Building Bazley's bound for ¹A₁g, ³T₁u and ¹T₁u in H₆⁴⁺ (regular octahedron, R = 2 bohr)

Two electrons move in the continuum around fixed nuclei: H(1) and H(2) are the poles of a regular octahedron with every edge R, and H(3), H(4), H(5) and H(6) go round its equator, where R = 2. In atomic units Ĥ = h₁ + h₂ + 1/r₁₂, with h = −∇²/2 − 1/r_H(1) − 1/r_H(2) − 1/r_H(3) − 1/r_H(4) − 1/r_H(5) − 1/r_H(6). Energies omit the nuclear repulsion, 12·1/2 + 3·1/2.828 ≈ 7.061. The point group is Oh, with H(1) at (0, 1.41, 0) and the others placed by symmetry. In each of the sectors ¹A₁g (totally symmetric), ³T₁u (transforming like z) and ¹T₁u, the levels are E₀ ≤ E₁ ≤ …, with each multiplet counted once. Which configurations carry the lower bound on E₀?

Bounds are rounded outwards (lower ones down, upper ones up). Gaps and percentages come from the printed numbers.

The states of h below −0.92 are counted by the eigenvalues above 1 of its Birman–Schwinger kernel. Expanding that in 1224 Sturmians, with a bound on the rest, shows that eigenvalue number 27 is at most 0.946, so there are only 26: 3×a₁g + 3×t₁u + 2×eg + 2×t₂g + t₂u + a₂u. Gaussian orbitals |i⟩ approximate those, and a₁g + t₂g more, marked °, allow for correlation. Bounds on their residuals prove h ≥ Σ eᵢ|i⟩⟨i| − 0.92(1 − P), where P projects on all 30. These are the main ones used below, with their radius about the centre of charge and their e:

orbital | √⟨r²⟩ | e
1a₁g | 1.37 | −3.387
1t₁u | 1.74 | −2.611
1eg | 2.04 | −2.000
2a₁g | 2.58 | −1.770
1t₂g | 2.4 | −1.637
2t₁u | 3.4 | −1.355
3t₁u | 3.1 | −1.154
2eg | 4.1 | −1.068
3a₁g | 4.4 | −1.062
2t₂g | 4.5 | −0.961
4a₁g° | 3.4 | −0.553
3t₂g° | 3.6 | −0.452

Without repulsion a configuration has its bare energy, the sum of its e. A state with an electron outside P is only known to lie above −3.387 − 0.92 = −4.307, a ceiling on every bound from these orbitals. Bazley's projection restores part of the repulsion: by Cauchy–Schwarz, 1/r₁₂ is at least the operator that is (Q r₁₂ Q)⁻¹ on a set Q of configurations and 0 elsewhere, so that replacement lowers every level. A bound is set either by an eigenvalue of the matrix inside Q or by something left outside. Q starts from the lowest configuration. Each later step adds the lowest one outside if that holds the bound down, and otherwise the one that gains most at that step. The first few give a certificate: with their bare energies D on a diagonal and a rounded matrix M ≥ Q r₁₂ Q, completing squares in D + M⁻¹ − x leaves as many negative ones as there are eigenvalues below x. That is done with the exact M⁻¹ and shown rounded, without terms under 0.0005, and rounding M and x can leave it a little below the table's row for the same configurations. The conclusions use each table's last row, and not these short certificates.

¹A₁g has 4·5/2 (a₁g⊗a₁g) + 3·4/2 (t₁u⊗t₁u) + 2·3/2 (eg⊗eg) + 3·4/2 (t₂g⊗t₂g) + 1·2/2 (t₂u⊗t₂u) + 1·2/2 (a₂u⊗a₂u) = 27 configurations. From above, 32 correlated Gaussians give −6.1313, which leaves 0.6427 to recover from bare (1a₁g)².

added to Q | its bare energy | bound set by | E₀ ≥ | recovered
(1a₁g)² | −3.387 − 3.387 = −6.774 | Q's matrix | −6.217 | 86.7%
(1t₁u)² | −2.611 − 2.611 = −5.222 | Q's matrix | −6.189 | 91.0%
1a₁g 2a₁g | −3.387 − 1.770 = −5.157 | Q's matrix | −6.173 | 93.5%
1t₁u 2t₁u | −2.611 − 1.355 = −3.966 | Q's matrix | −6.168 | 94.3%
1a₁g 3a₁g | −3.387 − 1.062 = −4.449 | Q's matrix | −6.166 | 94.6%
1a₁g 4a₁g° | −3.387 − 0.553 = −3.940 | Q's matrix | −6.163 | 95.1%
(1eg)² | −2.000 − 2.000 = −4.000 | Q's matrix | −6.161 | 95.4%
all 27 |  | Q's matrix | −6.153 | 96.6%

For the first three, with x = −6.173:

rows of M | rows of M⁻¹, to four decimals | diagonal of D + M⁻¹ − x
1.793  −0.524  −0.468 | 0.6202  0.1330  0.0902 | 0.0192
−0.524  2.181  0.386 | 0.1330  0.4992  −0.0493 | 1.4502
−0.468  0.386  2.647 | 0.0902  −0.0493  0.4009 | 1.4169

The quadratic form is about 1.450(v₂ + 0.092v₁ − 0.034v₃)² + 1.415(v₃ + 0.067v₁)² + 0.0006v₁². Outside Q nothing is below 1a₁g 3a₁g at −4.449, so E₀ ≥ −6.173.

³T₁u has 4·3 (a₁g⊗t₁u) + 3·2 (t₁u⊗eg) + 3·3 (t₁u⊗t₂g) + 2·1 (eg⊗t₂u) + 3·1 (t₂g⊗t₂u) + 3·1 (t₂g⊗a₂u) = 35 configurations. From above, 64 correlated Gaussians give −5.5344, which leaves 0.4636 to recover from bare 1a₁g 1t₁u.

added to Q | its bare energy | bound set by | E₀ ≥ | recovered
1a₁g 1t₁u | −3.387 − 2.611 = −5.998 | Q's matrix | −5.575 | 91.2%
1t₁u 2a₁g | −2.611 − 1.770 = −4.381 | Q's matrix | −5.565 | 93.4%
1t₁u 1eg | −2.611 − 2.000 = −4.611 | Q's matrix | −5.561 | 94.3%
1t₁u 1t₂g | −2.611 − 1.637 = −4.248 | Q's matrix | −5.557 | 95.1%
1a₁g 2t₁u | −3.387 − 1.355 = −4.742 | Q's matrix | −5.554 | 95.8%
1t₁u 3a₁g | −2.611 − 1.062 = −3.673 | Q's matrix | −5.552 | 96.2%
1t₁u 4a₁g° | −2.611 − 0.553 = −3.164 | Q's matrix | −5.550 | 96.6%
all 35 |  | Q's matrix | −5.546 | 97.5%

For the first three, with x = −5.564:

rows of M | rows of M⁻¹, to four decimals | diagonal of D + M⁻¹ − x
2.37  −0.44  −0.31 | 0.4392  0.0621  0.0435 | 0.0052
−0.44  3.00  0.16 | 0.0621  0.3431  −0.0123 | 1.5261
−0.31  0.16  2.90 | 0.0435  −0.0123  0.3502 | 1.3032

The quadratic form is about 1.526(v₂ + 0.041v₁ − 0.008v₃)² + 1.303(v₃ + 0.034v₁)² + 0.0011v₁². Outside Q nothing is below 1a₁g 2t₁u at −4.742, so E₀ ≥ −5.564, against the table's −5.561.

¹T₁u has 4·3 (a₁g⊗t₁u) + 3·2 (t₁u⊗eg) + 3·3 (t₁u⊗t₂g) + 2·1 (eg⊗t₂u) + 3·1 (t₂g⊗t₂u) + 3·1 (t₂g⊗a₂u) = 35 configurations. From above, 64 correlated Gaussians give −5.3388, which leaves 0.6592 to recover from bare 1a₁g 1t₁u.

added to Q | its bare energy | bound set by | E₀ ≥ | recovered
1a₁g 1t₁u | −3.387 − 2.611 = −5.998 | Q's matrix | −5.428 | 86.5%
1t₁u 1eg | −2.611 − 2.000 = −4.611 | Q's matrix | −5.411 | 89.0%
1a₁g 2t₁u | −3.387 − 1.355 = −4.742 | Q's matrix | −5.400 | 90.7%
1t₁u 1t₂g | −2.611 − 1.637 = −4.248 | Q's matrix | −5.391 | 92.1%
1t₁u 2t₂g | −2.611 − 0.961 = −3.572 | Q's matrix | −5.389 | 92.4%
1t₁u 3t₂g° | −2.611 − 0.452 = −3.063 | Q's matrix | −5.385 | 93.0%
1t₁u 2eg | −2.611 − 1.068 = −3.679 | Q's matrix | −5.384 | 93.1%
all 35 |  | Q's matrix | −5.379 | 93.9%

For the first three, with x = −5.401:

rows of M | rows of M⁻¹, to four decimals | diagonal of D + M⁻¹ − x
1.754  −0.406  −0.402 | 0.6146  0.1222  0.0705 | 0.0176
−0.406  2.009  0.056 | 0.1222  0.5223  0.0058 | 1.3123
−0.402  0.056  3.409 | 0.0705  0.0058  0.3016 | 0.9606

The quadratic form is about 1.312(v₂ + 0.093v₁ + 0.004v₃)² + 0.961(v₃ + 0.073v₁)² + 0.0011v₁². Outside Q nothing is below 1a₁g 3t₁u at −4.541, so E₀ ≥ −5.401, against the table's −5.400.

Taking out of the full Q every configuration with an orbital of one symmetry lowers the bounds by:

orbitals | ¹A₁g | ³T₁u | ¹T₁u
a₁g | 0.621 (to bare (1a₁g)²) | 0.452 (to bare 1a₁g 1t₁u) | 0.619 (to bare 1a₁g 1t₁u)
t₁u | 0.031 | 0.452 (to bare 1a₁g 1t₁u) | 0.619 (to bare 1a₁g 1t₁u)
eg | 0.002 | 0.005 | 0.017
t₂g | 0.002 | 0.006 | 0.016
t₂u | under 0.001 | under 0.001 | under 0.001
a₂u | under 0.001 | under 0.001 | under 0.001

The full bounds took 52 s. In the vector that attains each (uncertified), the slack comes from the projected repulsion and from replacing h by e. Those two parts reach from the unrounded bound up to that vector's own true energy, and so need not add up to the gap to the Gaussians' upper bound. That gap is also given relative to the ionization energy (the ion's ground energy, from a separate trial function, less this level's upper bound: −3.387 + 6.131 = 2.744 for ¹A₁g, −3.387 + 5.534 = 2.147 for ³T₁u, −3.387 + 5.338 = 1.951 for ¹T₁u).

sector | leading weights | true − projected repulsion | ⟨h₁ + h₂⟩ − bare | gap
¹A₁g | (1a₁g)² 0.979, (1t₁u)² 0.011, 1a₁g 2a₁g 0.0076 | 0.6149 − 0.5866 = 0.0283 | 0.0005 | 0.0217 (0.79%)
³T₁u | 1a₁g 1t₁u 0.993, 1t₁u 2a₁g 0.0022, 1t₁u 1eg 0.0015 | 0.4545 − 0.4423 = 0.0122 | 0.0012 | 0.0116 (0.54%)
¹T₁u | 1a₁g 1t₁u 0.979, 1t₁u 1eg 0.0092, 1a₁g 2t₁u 0.0064 | 0.6477 − 0.5905 = 0.0572 | 0.0012 | 0.0402 (2.1%)